Free energy of the four-level solid-on-solid model on the dual bow-tie lattice

The infinite dual bow-tie lattice has sites A, B and C in each cell (x,y). The bonds are A–B, A–B(1,0), A–C(0,−1), B–C, B–C(−1,0) and their translates, where a bare letter means cell 0. Each site has a height h = 0 to 3, with steps gᵢⱼ = |hᵢ − hⱼ|, and eᵢ is 1 at either wall (h = 0 or 3) and 0 between them. The Boltzmann weight has a factor (1/3)^gᵢⱼ for each bond and (2/3)^eᵢ for each site. Z sums these weights on a box of N sites with free boundaries. Bound p = lim (ln Z)/N, which is −βf per site.

Bounds are rounded outwards (lower ones down, upper ones up). Gaps and percentages come from the printed numbers.

Give the states 0, 1, 2, 3 independent probabilities (15/587, 547/587, 24/587, 1/587) on A and C; (1/105, 34/35, 2/105, 0) on B. By Gibbs–Bogoliubov, p is at least any state's entropy plus its mean log weight, here 0.2500 + 0.1733 ln(1/3) + 0.0213 ln(2/3), so p ≥ 0.0509.

Order the sites by y, then x, then letter, and write the weight as a product of one factor W per site, which depends on that site and on a few earlier ones, its shield. Summing over the last site turns its W into a number R(shield), and so on backwards, so each site multiplies Z by between min R and max R. Moving a positive factor from some sites in one W to their translates in another leaves p unchanged, and can make R more even. Each site is numbered 0, and its shield 1, 2, … is the first k of its list, but always includes those before the semicolon, with which it interacts.
A: C(0,−1); C(−1,0), A(−1,0), C(1,−1), C(2,−1)
B: A, C(−1,0), A(−1,0); C(1,−1), C(2,−1)
C: B; A, C(1,−1), C(−1,0), C(2,−1)
Shield states are listed up to reflecting the heights.

With nothing moved, only the sites that interact with site 0 matter.
A: W = (1/3)^g₀₁ · (2/3)^e₀, so R(0) = 2/3 + 1/3 + 1/9 + 2/81 = 92/81, R(1) = 2/9 + 1 + 1/3 + 2/27 = 44/27.
B: W = (1/3)^(g₀₁ + g₀₂ + g₀₃) · (2/3)^e₀. The 32 sums run from R(003) = 0.02469 + 0.01235 + 0.00412 + 0.00091 = 0.04207 to R(111) = 0.025 + 1 + 0.037 + 0.001 = 1.063.
C: W = (1/3)^g₀₁ · (2/3)^e₀, so R(0) = 2/3 + 1/3 + 1/9 + 2/81 = 92/81, R(1) = 2/9 + 1 + 1/3 + 2/27 = 44/27.
Hence, rounding outwards, 92/81 × 0.04206 × 92/81 ≤ e^(3p) ≤ 44/27 × 1.063 × 44/27, and −0.972 ≤ p ≤ 0.346.

At k = 1, move factors from 1 of A to 0 of C; 3 of B to 0 of A; 2 of B to 0 of C and 1 of C to 0 of B.
A: W = (1/3)^g₀₁ · (2/3)^e₀ · 2^(−e₀ + e₁), so R(0) = 2×2/3 + 2/9 + 2/81 = 128/81, R(1) = 1/9 + 1 + 1/3 + 1/27 = 40/27.
B: W = (1/3)^(g₀₁ + g₀₂ + g₀₃) · (2/3)^e₀ · 2^(e₂ + e₃) · (3/7)^e₀. The 32 sums run from R(013) = 0.00705 + 0.07407 + 0.02469 + 0.00235 ≈ 0.1082 to R(000) = 1.1429 + 0.1481 + 0.0055 + 0.0001 ≈ 1.297.
C: W = (1/3)^g₀₁ · (2/3)^e₀ · (1/2)^(2e₀) · (7/3)^e₁, so R(0) = 7/18 + 7/9 + 7/27 + 7/486 = 350/243, R(1) = 1/18 + 1 + 1/3 + 1/54 = 38/27.
Hence, rounding outwards, 40/27 × 0.1081 × 38/27 ≤ e^(3p) ≤ 128/81 × 1.297 × 350/243, and −0.497 ≤ p ≤ 0.361.

Next, arbitrary moved factors are optimized for each side separately, the lower one by a local search. The upper bound is then the Markov entropy decomposition, which replaces the entropy per site by that of a site given its shield. Gaps are relative to Δ = p + 1.1052, the gain over uniformly random states, which is 1.18 at the midpoint of the best bounds.
k | shield states | p ≥ | p ≤ | gap/Δ | time
1 | 36 | 0.063 | 0.269 | 17% | 0.2 s
2 | 48 | 0.063 | 0.174 | 9.4% | 0.3 s
3 | 96 | 0.063 | 0.119 | 4.7% | 0.4 s
4 | 384 | 0.063 | 0.096 | 2.8% | 1 s
5 | 1,536 | 0.063 | 0.088 | 2.1% | 32 s

Adding A(−1,0) for A and C(1,−1) for C at k = 3 divides the gap by 2.0, while adding C(2,−1) for A, C(2,−1) for B and C(2,−1) for C at k = 5 removes 24% of it. The local search found no better lower bound with the larger shields, to the digits shown. The table's best lower bound uses factors that break the symmetry as the product state does. The symmetric ones found give only 0.009. The Bethe approximation, 0.0689, is not excluded by the bounds. At k = 4, the upper bound is 0.346 with nothing moved, 0.269 with one-site factors, 0.097 with pairs and 0.096 with triples, as with all factors.

The local distribution that attains the k = 5 upper bound has, uncertified, ⟨gᵢⱼ⟩ = 0.189 and ⟨eᵢ⟩ = 0.030, against 0.104 and 0.021 in the product state. With the weight (2/3)^(eᵢ) changed to w^(eᵢ), the bounds on p are these.
w | product state ≥ | k = 4 ≥ | k = 4 ≤
1/3 | 0.040 | 0.049 | 0.083
1/2 | 0.045 | 0.056 | 0.089
3/5 | 0.048 | 0.059 | 0.093
2/3 | 0.050 | 0.063 | 0.096
3/4 | 0.053 | 0.065 | 0.100
4/5 | 0.055 | 0.067 | 0.103
7/8 | 0.057 | 0.072 | 0.108